Cutting planes from counting electrons and coupling spins: 8 electrons in 7 orbitals of the anion C=C([CH2-])NC

The anion C₄H₈N⁻ (SMILES C=C([CH2-])NC, with its heavy atoms numbered from the left). Bond lengths in Å: C1–C2 1.38; C2–C3 1.37; C1–H6 1.08. We keep 8 electrons in 7 localized RHF/6-31G orbitals, and freeze the other 32. Filled in the mean field: 1 = σ(C2–C3), 2 = σ(C1–H6), 3 = π(C2–C3), 4 = π(C1–C2). Empty: 5 = π*(C1–C2–C3), 6 = σ*(C1–H6), 7 = σ*(C2–C3).

H = Σ h_pq E_pq + ½ Σ (pq|rs)(E_pq E_rs − δ_qr E_ps), where E_pq = a_p†a_q + b_p†b_q, and a and b annihilate up and down electrons. Our bounds are for this finite model, defined by these rounded integrals, with h_pq = h_qp, (pq|rs) = (qp|rs) = (rs|pq) and all others zero. Repulsion integrals under 8 were replaced by their mean field. All energies are in millihartree.
h11 = −3350, h22 = −2786, h33 = −2389, h44 = −2455, h55 = −2301, h66 = −1918, h77 = −2128, h12 = −18, h14 = −5, h16 = 15, h17 = −82, h23 = −3, h24 = 10, h25 = −9, h26 = −244, h27 = 14, h34 = −133, h35 = 116, h45 = 53, h56 = 24, h57 = −10, h67 = −58
(11|11) = 742, (11|22) = 238, (11|33) = 491, (11|44) = 303, (11|55) = 475, (11|66) = 239, (11|77) = 674, (22|22) = 673, (22|33) = 208, (22|44) = 413, (22|55) = 299, (22|66) = 636, (22|77) = 236, (33|33) = 463, (33|44) = 253, (33|55) = 385, (33|66) = 207, (33|77) = 483, (44|44) = 467, (44|55) = 374, (44|66) = 422, (44|77) = 304, (55|55) = 472, (55|66) = 307, (55|77) = 479, (66|66) = 648, (66|77) = 239, (77|77) = 666
(13|13) = 57, (15|15) = 24, (17|17) = 148, (24|24) = 29, (25|25) = 11, (26|26) = 156, (34|34) = 15, (35|35) = 90, (37|37) = 27, (45|45) = 84, (46|46) = 20, (56|56) = 9, (57|57) = 34
(11|16) = −15, (11|17) = 14, (11|26) = 26, (11|34) = 34, (11|45) = −92, (11|67) = −8, (22|17) = 24, (22|25) = 9, (22|27) = −14, (22|34) = −9, (22|35) = −40, (22|45) = 89, (33|17) = −46, (33|26) = 17, (33|35) = 55, (33|45) = −65, (44|17) = 48, (44|26) = 89, (44|35) = −64, (44|45) = 62, (55|17) = 58, (55|26) = 55, (55|34) = 32, (55|35) = −53, (55|45) = −52, (66|17) = 27, (66|25) = 8, (66|27) = −12, (66|34) = −9, (66|35) = −43, (66|45) = 92, (77|16) = −12, (77|26) = 28, (77|27) = 8, (77|34) = 29, (77|45) = −92
(13|14) = 10, (13|15) = −11, (13|37) = −15, (13|47) = 13, (13|57) = −37, (14|15) = −10, (14|57) = −11, (15|37) = −19, (15|47) = −8, (15|57) = 17, (17|26) = 11, (17|34) = 28, (17|35) = −87, (17|45) = −19, (24|25) = 17, (24|46) = 20, (24|56) = 13, (25|46) = 12, (25|56) = 8, (26|35) = −16, (26|45) = 30, (34|35) = −28, (34|45) = −24, (35|45) = 8, (46|56) = 12, (47|57) = −13

How far can a lower bound on the energy E of the lowest singlet be raised by linear inequalities that can be derived by hand, with no new matrix conditions? The variational 2-RDM (two-electron reduced density matrix) lower bound, or bootstrap, is a semidefinite program. Its unknowns are the one- and two-body moments (expectation values), and it minimizes ⟨H⟩ under conditions that the true state meets. The moments that it finds, the minimizer, need not be those of any state. They can be taken real, and averaged over spin rotations. We start with the sum rules ⟨N⟩ = 8, ⟨E_pq N⟩ = 8⟨E_pq⟩ and ⟨S²⟩ = 0, and with ⟨O†O⟩ ≥ 0 for every O that removes two electrons (the P condition), adds two (Q) or moves one (G). At each step we try several further conditions, and keep the cheapest that gains at least two thirds as much as the best.

For orbital 1, say, α1 = a1†a1, β1 = b1†b1, α1′ = 1 − α1, n1 = E11, m1 = 2 − n1, S1 is its spin, and z1, s1 and d1 project on zero, single and double occupation. A configuration lists the number of electrons in each orbital. The upper bound comes from a truncated configuration-interaction (CI) trial state, here multireference CISD (up to two electrons moved from 2222000 or 2202200), at −12247.590. Its main configurations, with their weights rounded down, are 2222000 96.2%, 2202200 0.90%, 2220200 0.71%, 2022020 0.70%, 1212101 0.66%, 0222002 0.30%. We build several such states with the help of full CI, which is affordable here, and pick one with a small error. Full CI also guides the search, by showing how much is left to gain. Numbers are computed in floating point unless they are called proved. Proved bounds are rounded outwards. Unproved energies and gains can be off by 1 in their last digit, as we round them so that they add up. Working uses the printed numbers, an expectation value given without working uses the unrounded moments, and a 0 may be a small number rounded.

Step 1. P, Q and G give −12252.711, which leaves a gap of 5.121. We show a few of the moments, rounded, in units of 10⁻⁴. We mostly pick ones that differ a lot from the trial state's, or that a test below depends on.
moment | meaning | trial state | minimizer
d7 | σ*(C2–C3) doubly occupied | 34 | 49
m2n6 | holes in σ(C1–H6) times electrons in σ*(C1–H6) | 300 | 345
m4n6 | holes in π(C1–C2) times electrons in σ*(C1–H6) | 18 | 169
n5n6 | electrons in π*(C1–C2–C3) times electrons in σ*(C1–H6) | 20 | 159
S1·S5 | spin correlation of σ(C2–C3) and π*(C1–C2–C3) | 15 | 27
S5·S7 | spin correlation of π*(C1–C2–C3) and σ*(C2–C3) | −24 | −30
E54² | a pair from π(C1–C2) to π*(C1–C2–C3) | −1656 | −2069
Against the trial state, the minimizer changes the terms of H that move no electrons by +7.52. Among the others, it saves most on moving a pair from π(C1–C2) to π*(C1–C2–C3) (−3.47), then a pair from σ(C2–C3) to σ*(C2–C3) (−1.89), then a pair from σ(C1–H6) to σ*(C1–H6) (−1.67).
With K = n5 + n6 + n7 electrons excited, ⟨K(K − 1)⟩/⟨K⟩ would be 1 for double excitations alone. It is 1.01 in the trial state and 1.48 in the minimizer, whose excitations come in larger bunches.

To find the numbered tests, we scan thousands of simple inequalities at the minimizer, and pick a few that it breaks, favouring short ones with a large estimated gain. For contrast, we sometimes add one that it meets.

(1) X = α2′ + α4′ − α6 takes integer values, so X(X − 1) ≥ 0.
⟨½X(X − 1)⟩ = ⟨α6 + α2′α4′ − α2′α6 − α4′α6⟩ = 102 + 11 − 89 − 40 = −16, which is impossible. The trial state gives 0.1.

(2) The spin of σ*(C2–C3) can't pair fully with σ(C2–C3) and π*(C1–C2–C3) at once. They have spin j ≤ 1, and its product with a spin ½ is at least −(j + 1)/2. So S7·(S1 + S5) ≥ −s7.
⟨s7 + S1·S7 + S5·S7⟩ = 59 + (−45) + (−30) = −16, which is impossible. The trial state gives 2.9. Mixing in 16/18.9 ≈ 85% of the trial state would repair it, so alone it can close at most that much of the gap.

(3) The spin of π*(C1–C2–C3) can couple to σ(C2–C3) only while that holds one electron, and S1·S5 is −¾ in a singlet and ¼ in a triplet. So S1·S5 ≤ ¼ s1.
⟨¼ s1 − S1·S5⟩ = ¼(69) − 27 = −9.75, which is impossible. The trial state gives 2.7. So alone it can close at most 9.75/12.45 ≈ 78% of the gap.

A triangle inequality says that the probabilities of an occupation pattern on three spin orbitals and of its opposite have a nonnegative sum.
A condition's cost is its number of Lagrange multipliers: one for an equation or inequality, and r(r + 1)/2 for each spin block with r rows, which makes 3724 for P, Q and G. Its gain is the rise in the bound when we add it and solve again.
condition | cost | gain
(1) alone | 1 | 0.529
(2) alone | 1 | 0.105
(3) alone | 1 | 0.065
(1) for every choice of orbitals | 35 | 0.858
(3) for every choice of orbitals | 42 | 0.127
(2) for every choice of orbitals | 105 | 0.161
all triangle inequalities | 728 | 1.034
We keep (1) for every choice of orbitals, and the gap falls to 4.263.

Step 2.
moment | meaning | trial state | minimizer
z4 | π(C1–C2) empty | 73 | 105
m4n5 | holes in π(C1–C2) times electrons in π*(C1–C2–C3) | 303 | 437
m4n6 | holes in π(C1–C2) times electrons in σ*(C1–H6) | 18 | 152
n5n6 | electrons in π*(C1–C2–C3) times electrons in σ*(C1–H6) | 20 | 163
E54² | a pair from π(C1–C2) to π*(C1–C2–C3) | −1656 | −1941
⟨K(K − 1)⟩/⟨K⟩ is 1.59, against 1.01 in the trial state.

(4) Let T = S2 + S3 + S4, the spin of σ(C1–H6), π(C2–C3) and π(C1–C2), and X = s3 − s2 − s4. If just 3 is singly occupied, X = 1 and a spin is left over, so T² ≥ ¾. Otherwise X ≤ 0. So T² ≥ ¾X.
⟨T² − ¾X⟩ = ⟨(3/2) s2 + (3/2) s4 + 2 S2·S3 + 2 S2·S4 + 2 S3·S4⟩ = (3/2)(19) + (3/2)(16) + 2(−7) + 2(−5) + 2(−10) = 8.5, so it holds. The trial state gives 34.

(5) W = S4·S5 − 3 S4·S6 vanishes unless π(C1–C2) has an unpaired electron. If only orbital 5 has one too, W ≥ −¾, and if only 6 has, W ≥ −¾. If both have, W is −½ in the quartet and ½ ± ½√13 in the doublets. So, rounding down, W ≥ −(11/8) s4.
⟨(11/8) s4 + S4·S5 − 3 S4·S6⟩ = (11/8)(16) + (−10) − 3(15) = −33, which is impossible. The trial state gives 8.3. So alone it can close at most 33/41.3 ≈ 80% of the gap.

(6) X = α5 + β5 − α3′ − α4′ takes integer values, so X(X − 1) ≥ 0.
⟨½X(X − 1)⟩ = ⟨α3′ + α4′ + α3′α4′ − α3′α5 − α3′β5 − α4′α5 − α4′β5 + α5β5⟩ = 155 + 113 + 14 − 151 − 122 − 113 − 106 + 196 = −14, which is impossible. The trial state gives 5.3. So alone it can close at most 14/19.3 ≈ 73% of the gap.

condition | cost | gain
(5) alone | 1 | 0.128
(6) alone | 1 | 0.071
(4) for every choice of orbitals | 105 | 0.000
(6) for every choice of orbitals | 105 | 0.071
(2) for every choice of orbitals | 105 | 0.068
(5) for every choice of orbitals | 210 | 0.209
all triangle inequalities | 728 | 0.176
The last addition has cut the gain of all triangle inequalities from 1.034 to 0.176. We keep (5) for every choice of orbitals, and the gap falls to 4.054.

Step 3.
moment | meaning | trial state | minimizer
d7 | σ*(C2–C3) doubly occupied | 34 | 45
m4n5 | holes in π(C1–C2) times electrons in π*(C1–C2–C3) | 303 | 433
m4n6 | holes in π(C1–C2) times electrons in σ*(C1–H6) | 18 | 136
n5n6 | electrons in π*(C1–C2–C3) times electrons in σ*(C1–H6) | 20 | 151
E54² | a pair from π(C1–C2) to π*(C1–C2–C3) | −1656 | −1918
⟨K(K − 1)⟩/⟨K⟩ is 1.54, against 1.01 in the trial state.

(7) W = 3 S1·S7 − 5 S3·S7 vanishes unless σ*(C2–C3) has an unpaired electron. If only orbital 1 has one too, W ≥ −9/4, and if only 3 has, W ≥ −5/4. If both have, W is −½ in the quartet and −3 or 4 in the doublets. So W ≥ −3 s7.
⟨3 s7 + 3 S1·S7 − 5 S3·S7⟩ = 3(69) + 3(−47) − 5(16) = −14, which is impossible. The trial state gives 7.5. So alone it can close at most 14/21.5 ≈ 65% of the gap.

(8) X = m3 + m4 − n5, or 4 less the electrons in π(C2–C3), π(C1–C2) and π*(C1–C2–C3), takes integer values, so X² ≥ X.
⟨X⟩ = ⟨m3 + m4 − n5⟩ = 307 + 223 − 492 = 38
⟨X²⟩ = ⟨m3 + m4 + n5 + 2 z3 + 2 z4 + 2 d5 + 2 m3m4 − 2 m3n5 − 2 m4n5⟩ = 307 + 223 + 492 + 2(110) + 2(101) + 2(196) + 2(60) − 2(532) − 2(433) = 26
⟨½X(X − 1)⟩ = ½(26) − ½(38) = −6, which is impossible. The trial state gives 8.6. So alone it can close at most 6/14.6 ≈ 41% of the gap.

(9) X = α2′ + β5 − α6 takes integer values, so X(X − 1) ≥ 0.
⟨½X(X − 1)⟩ = ⟨α6 + α2′β5 − α2′α6 − β5α6⟩ = 105 + 20 − 89 − 44 = −8, which is impossible. The trial state gives 1.6. So alone it can close at most 8/9.6 ≈ 83% of the gap.

condition | cost | gain
(7) alone | 1 | 0.029
(8) alone | 1 | 0.019
(9) alone | 1 | 0.051
(6) alone | 1 | 0.037
(7), (8) and (9) | 3 | 0.091
(8) for every choice of orbitals | 35 | 0.019
(9) for every choice of orbitals | 105 | 0.063
(7) for every choice of orbitals | 210 | 0.034
all triangle inequalities | 728 | 0.063
We keep (7), (8) and (9), and the gap falls to 3.963.

In one more step we solve with 4 conditions, but the one that we would keep narrows the gap by under 1%. We stop without it.

Erdahl's T1 condition is ⟨O†O + OO†⟩ ≥ 0 for any sum O of products of three annihilators. The three-body terms cancel. T2 is like T1, but for products of a creator followed by two annihilators. T2′ extends T2 by letting each of its two squares add its own single annihilators, on any of the same orbitals, to O.
These three additions cost 248, and close 23% of the gap. Leaving out each addition in turn would lose 0.705, 0.092 and 0.091. For comparison, P, Q and G would leave 1.486 with all of T1 at a cost of 6958, or 0.820 with all of T2′ at a cost of 74781. On top of all of T2′, our inequalities would add next to nothing.

For the conditions that we kept, the Lagrange multipliers write H as a constant plus terms with nonnegative expectation values (a sum-of-squares certificate, too long to print). Rounding them and the trial state, checking in exact arithmetic and rounding the result outwards proves −12251.554 ≤ E ≤ −12247.590.
Evaluating the certificate in the trial state shows where the remaining gap is, rounded so as to add up: 0.202 in P, 0.889 in Q, 2.706 in G, 0.033 in (1) for every choice of orbitals, 0.057 in (5) for every choice of orbitals and 0.076 in (7), (8) and (9). Full CI gives −12248.336, so 0.746 of the gap is the trial state's own error.